A gap from dropping squares of the density: some out-of-plane π electrons of Zn(CN)(OH)₂⁻ with its C–N bond stretched to 1.60 Å

Zn(CN)(OH)₂⁻, trigonal planar at the metal, with its C–N bond stretched from 1.17 to 1.60 Å. We keep 2 electrons in 3 atom-centred combinations of RHF/def2-SVP orbitals, and freeze the other 60. They are 1 = p(Zn), 2 = p(C), 3 = p(N).
H = Σ h_pq E_pq + ½ Σ (pq|rs) (E_pq E_rs − δ_qr E_ps), where E_pq = a†_p↑ a_q↑ + a†_p↓ a_q↓. It is defined by these rounded integrals, in millihartree, with h_pq = h_qp and (pq|rs) = (qp|rs) = (rs|pq). Any others are small, and are set to zero.
h11 = 45, h22 = −525, h33 = −518, h12 = −94, h13 = 5, h23 = −87
(11|11) = 336, (11|22) = 238, (11|33) = 147, (22|22) = 594, (22|33) = 304, (33|33) = 696
(12|12) = 6, (23|23) = 5
(11|12) = −3, (11|13) = −1, (11|23) = −3, (22|12) = −15, (22|13) = 5, (22|23) = −16, (33|13) = −2, (33|23) = −18
(12|23) = 2

The aim is a proved window on the lowest singlet level, with a gap that comes from an operator below H whose levels can be written down. The exact low levels and their states were computed first, by diagonalization. No proof relies on them, but they were used to pose the problem, and help to choose where to start, which bounds to try or keep and when to stop. A ket such as |0ud⟩ is the normalized, spin-adapted configuration with those occupations n1, n2, …, where u and d are single electrons that raise and lower the running spin by ½ (Condon–Shortley phases, creators in orbital order). Numbers are shown rounded, so 0.00 need not be exactly zero, and bounds are rounded outwards. Any number whose inputs aren't all shown comes from unrounded values, and a list of the lowest or largest may stop within a tie.

Setting up
E₁ ≤ E₂ ≤ … are the levels of H on the 6 singlet configurations of 2 electrons.
Measure energies from ⟨0ud|H|0ud⟩ = h22 + h33 + (22|33) + (23|23) = −525 − 518 + 304 + 5 = −734. The mean field of |0ud⟩, F_pq = h_pq + Σ_r n_r [(pq|rr) − ½(pr|rq)], has F11 = 427, F22 = 73.5, F33 = 131.5, F12 = −101.5, F13 = 8 and F23 = −104.
The lowest diagonal energies:
  |0ud⟩ at 0
  ⟨020|H|020⟩ = F22 − F33 + ½(22|22) + ½(33|33) − (22|33) − (23|23) = 73.5 − 131.5 + ½·594 + ½·696 − 304 − 5 = 278 (p(N) → p(C))
  ⟨002|H|002⟩ = F33 − F22 + ½(22|22) + ½(33|33) − (22|33) − (23|23) = 131.5 − 73.5 + ½·594 + ½·696 − 304 − 5 = 394 (p(C) → p(N))
  |u0d⟩ at 408

A trial state for E₁
Let ψ be the normalized lowest state in a trial space of selected configurations, with the mean μ (an upper bound), the residual r = (H − μ)ψ and the variance σ² = |r|². Select |0ud⟩. Then μ = 0.0 and σ² = 52200. Adding a configuration f, with residual r and Δ = H_ff − μ, should lower μ by the second-order gain √(Δ²/4 + r²) − Δ/2 ≈ r²/Δ. Each addition cancels its share of σ², but brings new residuals.
Candidates to add:
  |u0d⟩ (p(C) → p(Zn)): r = −94, Δ = 408, gain 21, share 17%
  |020⟩: r = −145.7, Δ = 278, gain 62, share 41%
  |002⟩: r = −148.5, Δ = 394, gain 50, share 42%
Add |020⟩ and |002⟩, the best two of these for μ. Then μ = −99.69 and σ² = 8590. If the first level is E and the second is at least β > μ, then ⟨(H − E)(H − β)⟩ ≥ 0 gives Temple's bound E ≥ μ − σ²/(β − μ), whose last term is the loss.

Dropping every square
For any occupations ν, put ρ_pp = n_p − ν_p and, for p < q, ρ_pq = E_pq + E_qp. With a and b running over these pairs, H = c + Σ u_a ρ_a + W, where W = ½ Σ (a|b) ρ_a ρ_b and u_pq = h_pq + Σ_r [ν_r (pq|rr) − ½(pr|rq)]. Any part of W with a positive definite matrix is a sum of squares and can be dropped, as in Onsager's argument.
Take ν from |0ud⟩, so that u_pq = F_pq + ½ Σ_r (ν_r − 1)(pr|rq):
  u11 = 427 + ½(−336) = 259
  u22 = 73.5 + ½(−6) = 70.5
  u33 = 131.5, u12 = −100, u13 = 8.5, u23 = −104
There W has the mean ½ Σ (pq|pq)⟨ρ_pq²⟩ = ½·6 + 2·5 = 13, so c = −13. The rounded matrix (a|b) is positive definite, by an exact check, once 0.5 is added to each (pq|pq) with p < q. As ρ_pq² ≤ 4, this shows that W ≥ −½·0.5·4·3 = −3. That leaves the one-electron operator −218 + Σ u_pq E_pq. Rotating the orbitals to diagonalize u turns its diagonal into 317.5, −28.3 and 171.8. The lowest fillings in this sector:
  020, one singlet: −218 − 2·28.3 = −274.6
  011, one singlet: −274.6 + 28.3 + 171.8 = −74.5
  110, one singlet: −274.6 + 317.5 + 28.3 = 71.2
So E₁ ≥ −275 and E₂ ≥ −75. With β = −75, E₁ ≥ −99.69 − 8590/24.7 = −448.

Keeping squares within bonds
To keep more, split the orbitals into pieces, and keep back from W some squares within single pieces. Borrow ½ε ρ_pq² for each pair across pieces, with ε the least whole number that makes the rest positive definite given Σ ρ_pp = 0. For such a pair u ρ_pq − ½ε ρ_pq² ≥ −(|u| + ε) m, where m can be n_p + n_q, 2 or 4 − n_p − n_q, and we take these for ν_p + ν_q below, at and above 2. What remains is a sum of independent pieces, whose levels add.
The pieces are (2,3) and orbital 1. With nothing kept, ε = 1 and level 2 is β = −150, with one electron in (2,3) and one electron in orbital 1. Each round scans a grid of multiples for each square, and a grid of changes to all of them at once. Each row is the best of one scan.
Changing these multiples of squares, with any others as they were (a negative one is borrowed):
  70(ρ33 − ρ22)²: ε = 2, β = −83
  50(ρ22 + ρ33)²: ε = 1, β = −123.5
  60(ρ33 − ρ22)² and 50(ρ22 + ρ33)²: ε = 1, β = −40
Keep 60(ρ33 − ρ22)² and 50(ρ22 + ρ33)². Level 2 then has one electron in (2,3) and one electron in orbital 1.
Changing these multiples of squares:
  70(ρ33 − ρ22)²: ε = 3, β = −36
  100(ρ22 + ρ33)²: ε = 2, β = 7
  65(ρ33 − ρ22)² and 100(ρ22 + ρ33)²: ε = 3, β = 9
Keep 65(ρ33 − ρ22)² and 100(ρ22 + ρ33)². Level 2 then has one electron in (2,3) and one electron in orbital 1. Another round finds nothing worth keeping.
Keeping 65(ρ33 − ρ22)² + 100(ρ22 + ρ33)², an exact check allows ε = 3. The pairs across pieces take c to −127.5 and the u_pp to 144.5, −32.5 and 120. Each piece's levels, for 0, 1, 2, … electrons:
  (2,3): 312.5; −8, 250; singlets −131, 185, 466 and triplet 0; 80, 338; 487.5
  orbital 1: 0; 144.5; 289
The lowest sums that can be a singlet:
  nothing excited: −127.5 − 130.7 + 0 = −258.2
  one electron in (2,3) and one electron in orbital 1: −127.5 − 7.7 + 144.5 = 9.3
  the second singlet of (2,3): −127.5 + 184.8 + 0 = 57.3
So E₁ ≥ −259 and E₂ ≥ 9. With β = 9, E₁ ≥ −99.69 − 8590/109 = −179.
Keeping the Coulomb terms was also tried, and gives β = −177 in the best try (computed), so it isn't used. Treating the lowest few configurations exactly was also tried, and gives β = 149 in the best try (computed), but the simpler bounds above are kept.

Improving the trial state for E₁
Candidates to add:
  |ud0⟩ (p(N) → p(Zn)): r = −0.344·154 + 0.90·12 = −42.2, Δ = 598, gain 3.0, share 21%
  |u0d⟩: r = −0.90·94 + 0.27·4.2 + 0.34·2.8 = −82.5, Δ = 508, gain 13, share 79%
Add both. Then μ = −118.14 and σ² = 104. So E₁ ≥ −118.138 − 104/127 = −118.96.

Result
So E₁ lies in [−118.96, −118.13], a window of 0.83. Diagonalization gives E₁ = −118.221 and E₂ = 230 (computed).
Temple's loss with each β, for the states with σ² = 8590 and 104:
  no squares kept, β = −75: 350 and 2.4
  squares within bonds, β = 9: 79 and 0.82
  the exact E₂, β = 230: 26 and 0.30

A second case: some out-of-plane π electrons of Zn(CN)(OH)₂⁻ with its C–N bond stretched to 1.35 Å

Zn(CN)(OH)₂⁻, trigonal planar at the metal, with its C–N bond stretched from 1.17 to 1.35 Å. We keep 2 electrons in 3 localized RHF/def2-SVP orbitals, and freeze the other 60. Filled in the mean field: 1 = π(C–N). Empty: 2 = π*(C–N), 3 = p(Zn).
Now H has these integrals:
h11 = −714, h22 = −419, h33 = 64, h12 = 41, h13 = 38, h23 = −88
(11|11) = 479, (11|22) = 491, (11|33) = 195, (22|22) = 539, (22|33) = 212, (33|33) = 333
(12|12) = 154, (13|13) = 9, (23|23) = 7
(11|12) = −41, (11|13) = −38, (11|23) = 1, (22|12) = −8, (22|13) = −41, (22|23) = −8, (33|12) = 39, (33|13) = 14, (33|23) = −7
(12|13) = 8, (12|23) = −25, (13|23) = 2

The aim is a proved window on the lowest singlet level, with a gap that comes from an operator below H whose levels can be written down. Again the exact levels and states were used to pose the problem, and help to choose where to start, which bounds to try or keep and when to stop.

Setting up
E₁ ≤ E₂ ≤ … are the levels of H on the 6 singlet configurations of 2 electrons.
Measure energies from ⟨200|H|200⟩ = 2h11 + (11|11) = −2·714 + 479 = −949. The mean field of |200⟩ has F11 = −235, F22 = 409, F33 = 445 and F23 = −94.
The lowest diagonal energies:
  |200⟩ at 0
  ⟨ud0|H|ud0⟩ = F22 − F11 − (11|22) + 2(12|12) = 409 + 235 − 491 + 2·154 = 461 (π → π*)
  ⟨u0d|H|u0d⟩ = F33 − F11 − (11|33) + 2(13|13) = 445 + 235 − 195 + 2·9 = 503 (π → p(Zn))
  |020⟩ at 650

A trial state for E₁
Select |200⟩. Then μ = 0.0 and σ² = 23920.
Candidates to add:
  |020⟩ (π² → π*²): r = 154, Δ = 650, gain 35, share 99.1%
Add it. Then μ = −34.6 and σ² = 1880.

Dropping every square
Take ν from |200⟩, so that u_pq = F_pq + ½ Σ_r (ν_r − 1)(pr|rq):
  u11 = −235 + ½(479 − 154 − 9) = −77
  u22 = 409 + ½(154 − 539 − 7) = 213
  u33 = 445 + ½(9 − 7 − 333) = 279.5
  u12 = −17.5, u13 = −13.5, u23 = −82.5
There W has the mean ½ Σ (pq|pq)⟨ρ_pq²⟩ = 154 + 9 = 163, so c = −163. The matrix (a|b) is positive definite, by an exact check, so W ≥ 0. That leaves the one-electron operator −9 + Σ u_pq E_pq. Rotating the orbitals to diagonalize u turns its diagonal into −79.1, 159.4 and 335.2. The lowest fillings in this sector:
  200, one singlet: −9 − 2·79.06 = −167.1
  110, one singlet: −167.1 + 79.06 + 159.36 = 71.3
  101, one singlet: −167.13 + 79.06 + 335.2 = 247.1
So E₁ ≥ −168 and E₂ ≥ 71. With β = 71, E₁ ≥ −34.6 − 1880/105.6 = −52.5.

Keeping squares within bonds
The pieces are (1,2) and orbital 3. With nothing kept, ε = 0 and level 2 is β = 17.5, with the second singlet of (1,2).
Changing these multiples of squares:
  45(ρ12 + 0.1(ρ22 − ρ11))²: ε = 5, β = 114
  −50(ρ11 + ρ22)²: ε = 0, β = 17.5
  40(ρ12 + 0.1(ρ22 − ρ11))² and 50(ρ11 + ρ22)²: ε = 4, β = 162
Keep 40(ρ12 + 0.1(ρ22 − ρ11))² and 50(ρ11 + ρ22)². Level 2 then has one electron in (1,2) and one electron in orbital 3.
Changing these multiples of squares:
  45(ρ12 + 0.1(ρ22 − ρ11))²: ε = 5, β = 164
  75(ρ11 + ρ22)²: ε = 4, β = 168
  50(ρ12 + 0.1(ρ22 − ρ11))² and 75(ρ11 + ρ22)²: ε = 8, β = 185
Keep 50(ρ12 + 0.1(ρ22 − ρ11))² and 75(ρ11 + ρ22)². Level 2 then has one electron in (1,2) and one electron in orbital 3. Another round finds nothing worth keeping.
Keeping 50(ρ12 + 0.1(ρ22 − ρ11))² + 75(ρ11 + ρ22)², an exact check allows ε = 8. The pairs across pieces take c to −206 and the u_pp to −77, 122.5 and 189. Each piece's levels, for 0, 1, 2, … electrons:
  (1,2): 456; 202, 406; singlets 76, 400, 532 and triplet 201.5; 248, 452; 547
  orbital 3: 0; 189; 378
The lowest sums that can be a singlet:
  nothing excited: −206 + 76.1 + 0 = −129.9
  one electron in (1,2) and one electron in orbital 3: −206 + 202.5 + 189 = 185.5
  the second singlet of (1,2): −206 + 400.4 + 0 = 194.4
So E₁ ≥ −130 and E₂ ≥ 185. With β = 185, E₁ ≥ −34.64 − 1885/220 = −43.3.
Keeping the Coulomb terms was also tried, but no try beats the β = −4 of a diagonal bound without them (computed), so it isn't used. Treating the lowest few configurations exactly was also tried, and gives β = 233 in the best try (computed), but the simpler bounds above are kept.

Improving the trial state for E₁
Candidates to add:
  |ud0⟩: r = −0.219·46.7 = −10.2, Δ = 496, gain 0.21, share 6%
  |u0d⟩: r = 0.22·35.4 = 7.8, Δ = 538, gain 0.11, share 3%
  |0ud⟩ (π² → π* p(Zn)): r = 0.219·136 + 0.976·11.3 = 40.8, Δ = 848, gain 2.0, share 88%
Add |0ud⟩, the best one of these for the window. Then μ = −36.66 and σ² = 292. So E₁ ≥ −36.658 − 292/222 = −37.98. Instead, |ud0⟩ gives μ = −34.85, σ² = 1724, E₁ ≥ −42.70; |u0d⟩ gives μ = −34.75, σ² = 1700, E₁ ≥ −42.49.

Result
So E₁ lies in [−37.98, −36.65], a window of 1.33. Diagonalization gives E₁ = −36.970 and E₂ = 392 (computed).
Temple's loss with each β, for the states with σ² = 1880 and 292:
  no squares kept, β = 71: 18 and 2.7
  squares within bonds, β = 185: 8.6 and 1.3
  the exact E₂, β = 392: 4.4 and 0.68